Magnetization steps of spins 1/2 on a ring of 14 with third-neighbour bonds

All 14 sites have spin s = 1/2. H = Σ J Sᵢ·Sⱼ over 28 bonds:
J = 1 on the path 1–2–…–14, 1–4, 1–12, 1–14, 2–5, 2–13, 3–6, 3–14, 4–7, 5–8, 6–9, 7–10, 8–11, 9–12, 10–13, 11–14
Bound the lowest energy E(S) of each total spin. With M the total Sᶻ, which M are provably the ground state's in H − hM?

Bounds on E(S) are rounded outwards (lower ones down, upper ones up). Gaps, steps and percentages come from the printed numbers.

The polarized state has E(7) = 28×0.25 = 7. A magnon Σ uᵢS⁻ᵢ lowers this by ε if εuᵢ = Σⱼ J sⱼ(uᵢ − uⱼ). Here Σⱼ J sⱼ is 2 on every site, which leads to ε(ε − 4)(ε³ − 5ε² + (31/4)ε − 29/8)²(ε³ − 7ε² + (63/4)ε − 91/8)² = 0. The largest ε is 4. Magnons are bosons whose hard cores and SᶻSᶻ repulsion (J > 0) only raise the energy, so E(7 − k) ≥ 7 − 4k, and ε is the saturation field. A mode with this ε has u = 1 on {1,3,5,7,9,11,13} and −1 on {2,4,6,8,10,12,14}.

For S = 2, split H − 2M into solvable pieces and their symmetry images, whose minima add up to a lower bound. S(A) sums the spins on the sites A, and a ⊗ b → c gives the sizes of two spins and of their sum. M′ is a piece's own M:
  0.5 S(1,3)·S(4,14) − 0.5M′ is least at 1 ⊗ 1 → 0: 0.5×(−2) − 0.5×0 = −1 [14 images]
Bonds in several pieces get their full J: 2×0.5 = 1 on 1–2, 1–4 (and bonds equivalent by symmetry). The pieces' fields total 4×0.5 = 2 on every site. The sum is −14×1 = −14, so at M = S, E(S) ≥ −14 + 2S.

A moment bound minimizes ⟨H⟩ requiring only ⟨O†O⟩ ≥ 0 for spin polynomials O of a given degree (at degree 3, scalars and vectors on connected sites), and that S² acts as S(S+1) in the moments used. From degree 2 it also uses two facts about a sector's lowest state: ⟨[H, Sᵢ·Sⱼ×Sₖ]⟩ = 0, and ⟨[O, [H, O]]⟩ ≥ 0 for O = Σ c Sᵢ·Sⱼ. At S = 2 the sizes are 7 (<0.1 s), 145 (0.2 s) and 968 (2 s) moments. Certified bounds on E(S), with the pieces retuned for each S:
S | multiplets | magnons ≥ | pieces ≥ | degree 1 ≥ | degree 2 ≥ | degree 3 ≥ | trial ≤
6 | 13 | 3.000 | 3.000 | −9.001 | 2.999 | 2.999 | 3.000
5 | 77 | −1.000 | −1.000 | −12.429 | −0.659 | −0.598 | −0.588
4 | 273 | −5.000 | −5.000 | −15.286 | −3.768 | −3.674 | −3.643
3 | 637 | −9.000 | −8.000 | −17.572 | −6.256 | −6.179 | −6.133
2 | 1001 | −13.000 | −10.000 | −19.286 | −8.124 | −8.072 | −8.021
1 | 1001 | −17.000 | −10.500 | −20.429 | −9.370 | −9.331 | −9.294
0 | 429 | −21.000 | −10.500 | −21.001 | −9.976 | −9.941 | −9.928

Relative to the spectrum's width, about 7 + 9.928 = 16.928, the worst gaps to the trial energies are 65% for magnons (at S = 0), 12% for pieces (at S = 2), 71% for degree 1 (at S = 6), 0.74% for degree 2 (at S = 4) and 0.30% for degree 3 (at S = 2).

M = S is lowest wherever its trial energy − hS is below the lower bound − hS′ of every other spin S′. That proves these steps below saturation:
  M = 0 between h = 0 and −9.331 + 9.928 = 0.597
  M = 1 between h = −9.294 + 9.941 = 0.647 and −8.072 + 9.294 = 1.222
  M = 2 between h = −8.021 + 9.331 = 1.31 and −6.179 + 8.021 = 1.842
  M = 3 between h = −6.133 + 8.072 = 1.939 and −3.674 + 6.133 = 2.459
  M = 4 between h = −3.643 + 6.179 = 2.536 and −0.598 + 3.643 = 3.045
  M = 5 between h = −0.588 + 3.674 = 3.086 and 3 + 0.588 = 3.588
  M = 6 between h = 3 + 0.598 = 3.598 and 7 − 3 = 4
The widest of these, at M = 0, spans 15% of the saturation field. The graph is bipartite, so Lieb–Mattis gives S = 0 at h = 0 without any numerics.